Ising network of five spins with a staggered mode

With Pauli matrices X, Y, Z, and no cut-off on the quanta, whose energy is the unit,
H = h + a†a + gV(a + a†), g = 0.2,
h = Z₁ + Z₂ + Z₃ + Z₄ + Z₅ − 0.5(Z₁Z₂ + Z₁Z₄ + Z₂Z₃ + Z₂Z₅ + Z₃Z₄ + Z₄Z₅),
V = X₁ − X₂ + X₃ − X₄ + X₅.
Enclose the lowest energy E.

Bounds, which may include a small safety margin, are rounded outwards (lower ones down, upper ones up). Gaps come from the printed numbers.

h has the lowest level −8.000. With |A|² = A†A, dropping |a + gV|² leaves h − 0.04V² ≥ −8.210, where
V² = 5 − 2(X₁X₂ − X₁X₃ + X₁X₄ − X₁X₅ + X₂X₃ − X₂X₄ + X₂X₅ + X₃X₄ − X₃X₅ + X₄X₅).
The bound ignores the commutators
C = [h, V] = 2i(Y₁ − Y₂ + Y₃ − Y₄ + Y₅) − i(Y₁Z₂ − Z₁Y₂ + Y₁Z₄ − Z₁Y₄ − Y₂Z₃ + Z₂Y₃ − Y₂Z₅ + Z₂Y₅ + Y₃Z₄ − Z₃Y₄ − Y₄Z₅ + Z₄Y₅),
D = [V, C] = −4(Z₁ + Z₂ + Z₃ + Z₄ + Z₅) + 4(Y₁Y₂ + Z₁Z₂ + Y₁Y₄ + Z₁Z₄ + Y₂Y₃ + Z₂Z₃ + Y₂Y₅ + Z₂Z₅ + Y₃Y₄ + Z₃Z₄ + Y₄Y₅ + Z₄Z₅),
C†C = 32 − 8(Z₁ + Z₃ + Z₅) − 12(Z₂ + Z₄) − 2(X₁X₂ + X₁X₄ + X₂X₃ + X₂X₅ + X₃X₄ + X₄X₅) − 8(Y₁Y₂ + Y₁Y₄ + Y₂Y₃ + Y₂Y₅ + Y₃Y₄ + Y₄Y₅) + 12(Y₁Y₃ + Y₁Y₅ + Y₃Y₅) + 4(Z₁Z₃ + Z₁Z₅ + Z₃Z₅) + 14Y₂Y₄ + 6Z₂Z₄ + 4(Y₁Y₂Z₃ + Z₁Y₂Y₃ + Y₁Y₂Z₄ + Y₁Z₂Y₄ + Y₁Y₂Z₅ + Z₁Y₂Y₅ + Y₁Z₃Y₄ + Z₁Y₃Y₄ + Y₁Y₄Z₅ + Z₁Y₄Y₅ + Y₂Y₃Z₄ + Z₂Y₃Y₄ + Y₂Y₃Z₅ + Y₂Z₃Y₅ + Y₂Z₄Y₅ + Z₂Y₄Y₅ + Y₃Y₄Z₅ + Z₃Y₄Y₅) − 8(Y₁Z₂Y₃ + Z₁Y₂Y₄ + Y₁Z₂Y₅ + Y₁Y₃Z₄ + Y₁Z₄Y₅ + Y₂Z₃Y₄ + Z₂Y₃Y₅ + Y₂Y₄Z₅ + Y₃Z₄Y₅) − 2(Y₁Y₂Z₃Z₄ + Y₁Z₂Z₃Y₄ + Z₁Y₂Y₃Z₄ + Z₁Z₂Y₃Y₄ + Y₁Y₂Z₄Z₅ + Y₁Z₂Y₄Z₅ + Z₁Y₂Z₄Y₅ + Z₁Z₂Y₄Y₅ + Y₂Y₃Z₄Z₅ + Y₂Z₃Z₄Y₅ + Z₂Y₃Y₄Z₅ + Z₂Z₃Y₄Y₅) + 4(Y₁Z₂Y₃Z₄ + Z₁Y₂Z₃Y₄ + Y₁Z₂Z₄Y₅ + Z₁Y₂Y₄Z₅ + Y₂Z₃Y₄Z₅ + Z₂Y₃Z₄Y₅).

Eigenstates have ⟨[H, Va]⟩ = ⟨(C − V)a − gV²⟩ = 0. Adding cg times this and its adjoint turns the square into |a + g(1 − c)V − gcC|², and leaves h − g²[(1 + c²)V² − c(1 − c)D + c²C†C]. Its lowest level, a lower bound on E for any c, is at least −8.135 at c = 0.05, −8.089 at 0.1, −8.072 at 0.15, −8.085 at 0.2 and −8.128 at 0.25 (near the best of eleven values tried, 10 ms in all). For c = 0.15 the operator is
h − 0.0409V² + 0.0051D − 0.0009C†C.

The adiabatic bound works with the coordinate q = (a + a†)/2 instead. The zero-point energy of an oscillator of frequency κ gives a†a ≥ (1 − κ²)q² − (1 − κ)/2, and what is left can be minimized at each q. The lowest level of h + 0.4qV is concave in q, so it lies above its chords, and its slope is at most 2 in size. At q = 0, ±0.2, …, ±1.2 it is at least −8.001, −8.008, −8.03, −8.067, −8.118, −8.184, −8.264. With κ = 0.7 the worst piece is −8.001 − 0.035q + 0.51q² − 0.15, at q ≈ 0.034, so E ≥ −8.152. A finer and wider grid gives −8.051 at κ = 0.9, and a coherent state at q = 0 gives E ≤ −7.999.

Ritz gives −8.0373 with 1 quantum, −8.03929 with 2 and −8.0394222 with 4. From below, E ≥ x if every 32×32 pivot Fₙ = h + n − x − (n + 1)g²VFₙ₊₁⁻¹V is positive, where a completed square shows Fₙ ≥ n/2 for large n. With that and Ritz at 16 quanta, E is in [−8.0394226, −8.0394225] (60 ms). Relative to the shift from h's level (≈ 0.0394) the gaps are 433% (square), 83% (commutator) and 29% (adiabatic).

uncertified means | h | V² | D | C†C
lowest level at c = 0 | −7.99 | 5.47 | 44.51 | 91.90
at c = 0.15 | −8.00 | 5.27 | 44.29 | 94.41
Ritz state, with ⟨a†a⟩ ≈ 0.0096 | −7.97 | 5.15 | 43.83 | 97.49

As g varies, with the lower bounds on the left:
g | square | commutator (c) | adiabatic (κ) | E | coherent state
0.05 | −8.013 | −8.005 (0.15) | −8.004 (0.993) | [−8.003, −8.002] | −7.999
0.1 | −8.051 | −8.018 (0.15) | −8.016 (0.97) | [−8.010, −8.009] | −7.999
0.15 | −8.116 | −8.040 (0.15) | −8.031 (0.94) | [−8.022, −8.021] | −7.999
0.2 | −8.210 | −8.072 (0.15) | −8.051 (0.9) | [−8.040, −8.039] | −7.999
0.3 | −8.501 | −8.172 (0.15) | −8.126 (0.75) | [−8.097, −8.096] | −7.999
0.4 | −8.984 | −8.350 (0.15) | −8.252 (0.5) | [−8.200, −8.199] | −7.999